Gap at charge neutrality of a Dirac cone in a square superlattice with plane group p4

In the infinite plane, H = σ·p + U + mσz with p = −i∇ and

U = 0
m = 0.3 + 0.6 C₁ + C₂
C₁ = cos 2x + cos 2y
C₂ = cos(2x − y) + cos(x + 2y)

The coordinates are the phases of the reciprocal basis vectors b₁ and b₂, the second anticlockwise of the first, and energies are in units of ħ|b₁| times the cone's velocity. Reciprocal vectors G = (h, j) have integer entries, and |G|² = h² + j². Number the bands in order as …, −1, 1, …, continuing from the bare cones. Bound Δ = min E₁(k) − max E₋₁(k).

Bounds, including those on ‖W‖ and |k| below, are rounded outwards (lower ones down, upper ones up). Percentages and bounds on Δ come from the printed numbers.

Subdivision and term-by-term estimates bound the two entries of W = U + mσz: −2.18 ≤ 0.3 + 0.6 C₁ + C₂ ≤ 3.5 and −3.5 ≤ −0.3 − 0.6 C₁ − C₂ ≤ 2.18. So ‖W‖ ≤ 3.5.

H has no lowest level, so a truncated matrix A gives no bound by itself. In the window |E| < 0.58, and for |k| ≤ 0.708, an omitted wave keeps a margin d = |G| − 0.708 − 3.5 − 0.58. If every d is positive, the omitted block of H − E has an inverse between ±1/d, even while W is being switched on. So by the Schur complement, with N states kept, bands −1 and 1 lie between levels N/2 and N/2 + 1 of A − R and the same levels of A + R, where R = Σ W|p⟩⟨p|W/d over the omitted states. A bound counts only if it falls inside the window. Where a coarse search puts the edges:

states | least d | E₋₁ at Γ, in A | certified | E₁ at Γ, in A | certified
18 | (√4 − 0.708) − 4.08 ≈ −2.79 | −0.3000 | no bound | 0.3000 | no bound
42 | (√8 − 0.708) − 4.08 ≈ −1.96 | −0.1797 | no bound | 0.1797 | no bound
90 | (√16 − 0.708) − 4.08 ≈ −0.79 | −0.1950 | no bound | 0.1950 | no bound
162 | (√26 − 0.708) − 4.08 ≈ 0.31 | −0.2016 | [−0.232, −0.178] | 0.2016 | [0.178, 0.232]
274 | (√45 − 0.708) − 4.08 ≈ 1.92 | −0.20106 | [−0.20143, −0.20068] | 0.20106 | [0.20068, 0.20143]

In A, E₋₁ is too low with 18 or 162 states and too high with 42 or 90 states, and E₁ is too low with 42 or 90 states and too high with 18 or 162 states. The lattice's symmetries, with the spin turned to match, leave 1/4 of the zone, a triangle with corners Γ = (0, 0), M = (1/2, 1/2) and M′ = (1/2, −1/2).

k | bare cones | E₋₁ | E₁
Γ | 0, 0 | [−0.202, −0.200] | [0.200, 0.202]
(1/2, 0) | −0.50, 0.50 | [−0.419, −0.417] | [0.417, 0.419]
M | −0.71, 0.71 | [−0.502, −0.500] | [0.500, 0.502]

A is affine in k. On a triangle, the top Ritz value of A + R in the centre's states up to band −1 is convex, and so greatest at a corner. Six triangles give E₋₁ ≤ −0.157:

corners | top Ritz value there
Γ, (1/4, 0), (1/4, −1/4) | −0.157, −0.267, −0.318
Γ, (1/4, 1/4), (1/4, 0) | −0.157, −0.318, −0.267
(1/4, −1/4), (1/2, 0), M′ | −0.334, −0.368, −0.470
(1/4, 0), (1/4, 1/4), (1/2, 0) | −0.275, −0.311, −0.404
(1/4, 0), (1/2, 0), (1/4, −1/4) | −0.275, −0.403, −0.310
(1/4, 1/4), M, (1/2, 0) | −0.333, −0.469, −0.369

For E₁, add to A − R a large multiple of the projector on the centre's states up to band −1. By its rank, the least eigenvalue is still at most the level that bounds E₁. That is concave, and so least at a corner. Six triangles give E₁ ≥ 0.157:

corners | least eigenvalue there
Γ, (1/4, 0), (1/4, −1/4) | 0.157, 0.267, 0.318
Γ, (1/4, 1/4), (1/4, 0) | 0.157, 0.318, 0.267
(1/4, −1/4), (1/2, 0), M′ | 0.334, 0.368, 0.469
(1/4, 0), (1/4, 1/4), (1/2, 0) | 0.275, 0.311, 0.403
(1/4, 0), (1/2, 0), (1/4, −1/4) | 0.275, 0.403, 0.310
(1/4, 1/4), M, (1/2, 0) | 0.333, 0.469, 0.369

Conversely, E₋₁ ≥ −0.20143 at Γ and E₁ ≤ 0.20143 there too, so Δ ≤ 0.40286. The slack is the distance to that, as a share of its size. Now bisect the worst cell repeatedly, each half keeping its parent's bound if that is better.

triangles | max E₋₁ ≤ | min E₁ ≥ | Δ ≥ | slack | time
6 + 6 | −0.157 | 0.157 | 0.314 | 22% | 1.9 s
24 + 24 | −0.2005 | 0.2005 | 0.4010 | 0.46% | 8.2 s

So 0.4010 ≤ Δ ≤ 0.40286. Discarding the cells whose bounds rule them out puts the maximum within 0.045 of Γ and the minimum within 0.045 of Γ, up to symmetry.